Free energy of the three-species Widom–Rowlinson gas on the four-dimensional hypercubic lattice

The infinite four-dimensional hypercubic lattice has a site at each integer (x,y,z,w). Bonds join sites that differ by (1,0,0,0), (0,1,0,0), (0,0,1,0) or (0,0,0,1). Each site is empty (0, with n = 0) or holds a particle a, b or c (n = 1). cᵢⱼ is 1 for two particles of different species and otherwise 0. The Boltzmann weight has a factor (1 − cᵢⱼ) for each bond and (1/2)^nᵢ for each site. Z sums these weights on a box of N sites with free boundaries. Bound p = lim (ln Z)/N, which is −βf per site.

Bounds are rounded outwards (lower ones down, upper ones up). Gaps and percentages come from the printed numbers.

Label sublattices by x + y + z + w mod 2, and give the states 0, a, b, c independent probabilities (1, 0, 0, 0) on sublattice 0; (2/5, 1/5, 1/5, 1/5) on sublattice 1, which breaks no exclusion. By Gibbs–Bogoliubov, p is at least any state's entropy plus its mean log weight, here 0.6661 + (3/10) ln(1/2), so p ≥ 0.4581.

Order the sites by w, then z, then y, then x, and write the weight as a product of one factor W per site, which depends on that site and on a few earlier ones, its shield. Summing over the last site turns its W into a number R(shield), and so on backwards, so each site multiplies Z by between min R and max R. Moving a positive factor from some sites in one W to their translates in another leaves p unchanged, and can make R more even. Site 0 is the origin, and its shield is the first k of 1, 2, … = (−1,0,0,0), (0,−1,0,0), (0,0,−1,0), (0,0,0,−1), (1,−1,0,0), (0,1,−1,0), (1,0,−1,0), (0,0,1,−1), (0,1,0,−1), (1,0,0,−1). Shield states are listed up to permuting the species. States that break an exclusion within the shield cannot occur, and are left out.

With nothing moved, only the sites that interact with site 0 matter.
W = (1 − c₀₁)(1 − c₀₂)(1 − c₀₃)(1 − c₀₄) · (1/2)^n₀, so R(0000) = 1 + 3×1/2 = 5/2, R(000a) = R(00a0) = R(00aa) = R(0a00) = R(0a0a) = R(0aa0) = R(0aaa) = R(a000) = R(a00a) = R(a0a0) = R(a0aa) = R(aa00) = R(aa0a) = R(aaa0) = R(aaaa) = 1 + 1/2 = 3/2, and otherwise R = 1.
Hence 1 ≤ e^p ≤ 5/2, and 0.000 ≤ p ≤ 0.917.

At k = 4, move factors from 1 to 0; 2 to 0; 3 to 0 and 4 to 0.
W = (1 − c₀₁)(1 − c₀₂)(1 − c₀₃)(1 − c₀₄) · (1/2)^n₀ · (7/8)^(4n₀ − n₁ − n₂ − n₃ − n₄). The 51 sums run from R(00ab) = 1.306 to R(aaaa) = 1.706 + 0.500 = 2.206.
Hence, rounding outwards, 1.306 ≤ e^p ≤ 2.206, and 0.266 ≤ p ≤ 0.792.

Next, arbitrary moved factors are optimized for each side separately, the lower one by a local search. The upper bound is then the Markov entropy decomposition, which replaces the entropy per site by that of a site given its shield. Gaps are relative to Δ ≈ 0.483, the midpoint of the best bounds.
k | shield states | p ≥ | p ≤ | gap/Δ | time
4 | 51 | 0.423 | 0.694 | 56% | 0.07 s
5 | 123 | 0.425 | 0.594 | 35% | 0.1 s
6 | 299 | 0.428 | 0.594 | 34% | 0.1 s
7 | 811 | 0.430 | 0.540 | 23% | 0.3 s
8 | 1,995 | 0.431 | 0.540 | 23% | 0.6 s
9 | 5,483 | 0.434 | 0.540 | 22% | 2 s
10 | 16,939 | 0.434 | 0.508 | 15% | 7 s

Adding (1,−1,0,0) at k = 5 divides the gap by 1.6, while adding (0,1,−1,0) at k = 6 removes 1.8% of it. No lower bound in the table beats the product state's, so the result is 0.4581 ≤ p ≤ 0.508. The Bethe approximation, 0.4750, is not excluded by the bounds. At k = 6, the upper bound is 0.917 with nothing moved, 0.694 with one-site factors and 0.594 with pairs, as with all factors.

The local distribution that attains the k = 10 upper bound has, uncertified, ⟨nᵢ⟩ = 0.287, against 0.300 in the product state. With the weight (1/2)^(nᵢ) changed to w^(nᵢ), w = 1/4 gives p ≤ 0.3366 and w = 1 gives p ≤ 0.7431. As p is convex in ln w, with slope ⟨nᵢ⟩, chords to p ≥ 0.4581 prove 0.17 ≤ ⟨nᵢ⟩ ≤ 0.42, averaged over sites. For the entropy s = p − ⟨nᵢ⟩ ln(1/2) that means 0.57 ≤ s ≤ 0.80, out of ln 4 = 1.386.